Certified bond orders and spin correlations of a pentagonal prism in the attractive Hubbard model

The 10 sites have one orbital each, and the 15 bonds are 1–2–3–4–5, 6–7–8–9–10, 1–5, 1–6, 2–7, 3–8, 4–9, 5–10 and 6–10. The Hamiltonian is H = −t Σ hᵢⱼ + U Σ nᵢ↑nᵢ↓, where hᵢⱼ = Σσ (c†ᵢσ cⱼσ + h.c.) hops along a bond. Here t = 1 and U = −2, so energies are in units of t.

Consider the lowest state of this finite lattice model with five electrons and total spin S = Sᶻ = 1/2, or the equal mixture if there are several. We bound its expectation values of seven local operators X, such as h₁₆, n₁↑n₁↓ and S₁·S₆. A bond's order is ⟨hᵢⱼ⟩/2.

Bounds are rounded outwards (lower ones down, upper ones up, after a tiny safety margin that can shift even round values). Ratios and percentages come from the printed numbers.

The one-electron levels are −3, −1.618 (twice), −1, 0.382 (twice), 0.618 (twice) and 2.618 (twice), so five free electrons leave an open shell, with three in the two orbitals at −1.618. A Lanczos vector of spin 1/2 over 5400 determinants shows that the lowest doublet has ⟨H⟩ ≤ −12.4124, against −12.0693 for the best determinant found, a correlation energy of 0.3431. So that doublet's ⟨X⟩ lies between the least and greatest values over all moments that obey its ceiling on ⟨H⟩, make ⟨A†B⟩ a positive semidefinite matrix, and have ⟨A†Z⟩ = 0 for Z = Σnᵢ − 5 and the total Sᶻ − 1/2 and S⁺. They are also invariant under the 20 permutations of the sites that preserve H. A and B run over 1, cᵢσ, nᵢ, nᵢ↑nᵢ↓, cᵢ↑cᵢ↓ and the spins Sᵢ and the families below, together with adjoints, spin-rotated images and i ↔ j.

level | added | moments | ⟨H⟩ ≥ | room under the ceiling | room/correlation energy | seconds for all X
1 | nᵢ↓cᵢ↑ on the 10 sites | 73 | −13.0650 | 0.6526 | 190% | 1.1
2 | c†ⱼ↓cᵢ↑cᵢ↓ on the 15 bonds; nᵢcⱼ↑ on the 15 bonds | 331 | −12.6995 | 0.2871 | 84% | 7.5
3 | c†ᵢσ cⱼσ′ and cᵢσ cⱼσ′ on the 15 bonds; c†ₖ↓cᵢ↑cᵢ↓ on the 20 pairs i, k two bonds apart; nᵢcₖ↑ on the 20 pairs i, k two bonds apart; Sᶻᵢcⱼ↑ + S⁻ᵢcⱼ↓ on the 15 bonds | 1398 | −12.5347 | 0.1223 | 36% | 150
4 | stationarity conditions, ⟨[H, A†B]⟩ = 0, true of any eigenstate, for A and B of the form cᵢ↑ or nᵢ↓cᵢ↑ | 1398 | −12.5329 | 0.1205 | 35% | 130

Each end of each interval on ⟨X⟩ has its own verified certificate.

X | level 1 | level 2 | level 3 | level 4 | symmetry-averaged trial state
h₁₂ | [0.45, 0.79] | [0.527, 0.707] | [0.546, 0.665] | [0.555, 0.659] | 0.576
h₁₆ | [0.36, 1.01] | [0.58, 1.00] | [0.697, 0.982] | [0.710, 0.964] | 0.942
h₁₆ − h₁₂ | [−0.42, 0.53] | [−0.12, 0.44] | [0.038, 0.417] | [0.053, 0.400] | 0.366
n₁↑n₁↓ | [0.078, 0.174] | [0.081, 0.146] | [0.0842, 0.1293] | [0.0913, 0.1190] | 0.0970
S₁·S₂ | [−0.17, 0.21] | [−0.16, 0.21] | [−0.060, −0.014] | [−0.055, −0.019] | −0.029
S₁·S₃ | [−0.17, 0.21] | [−0.16, 0.21] | [−0.031, 0.039] | [−0.031, 0.039] | 0.002
S₁·S₆ | [−0.21, 0.21] | [−0.20, 0.20] | [−0.092, −0.029] | [−0.078, −0.038] | −0.064

Level 3 proves that ⟨h₁₆⟩ > ⟨h₁₂⟩. Subtracting level 4's intervals of h₁₆ and h₁₂ would give [0.051, 0.409], 1.03 times as wide as bounding the difference itself. Stationarity narrows the intervals by 0% for S₁·S₃ up to 39% for n₁↑n₁↓.

A worse trial state raises the ceiling. At level 3 the interval for h₁₂ then grows like this:

ceiling raised by | room | interval | width/√room
0 | 0.1223 | [0.546, 0.665] | 0.34
0.1 | 0.2223 | [0.526, 0.693] | 0.35
0.4 | 0.5223 | [0.480, 0.755] | 0.38
2 | 2.1223 | [0.295, 0.862] | 0.39

From the first row to the third, the width goes as the room to the power 0.58.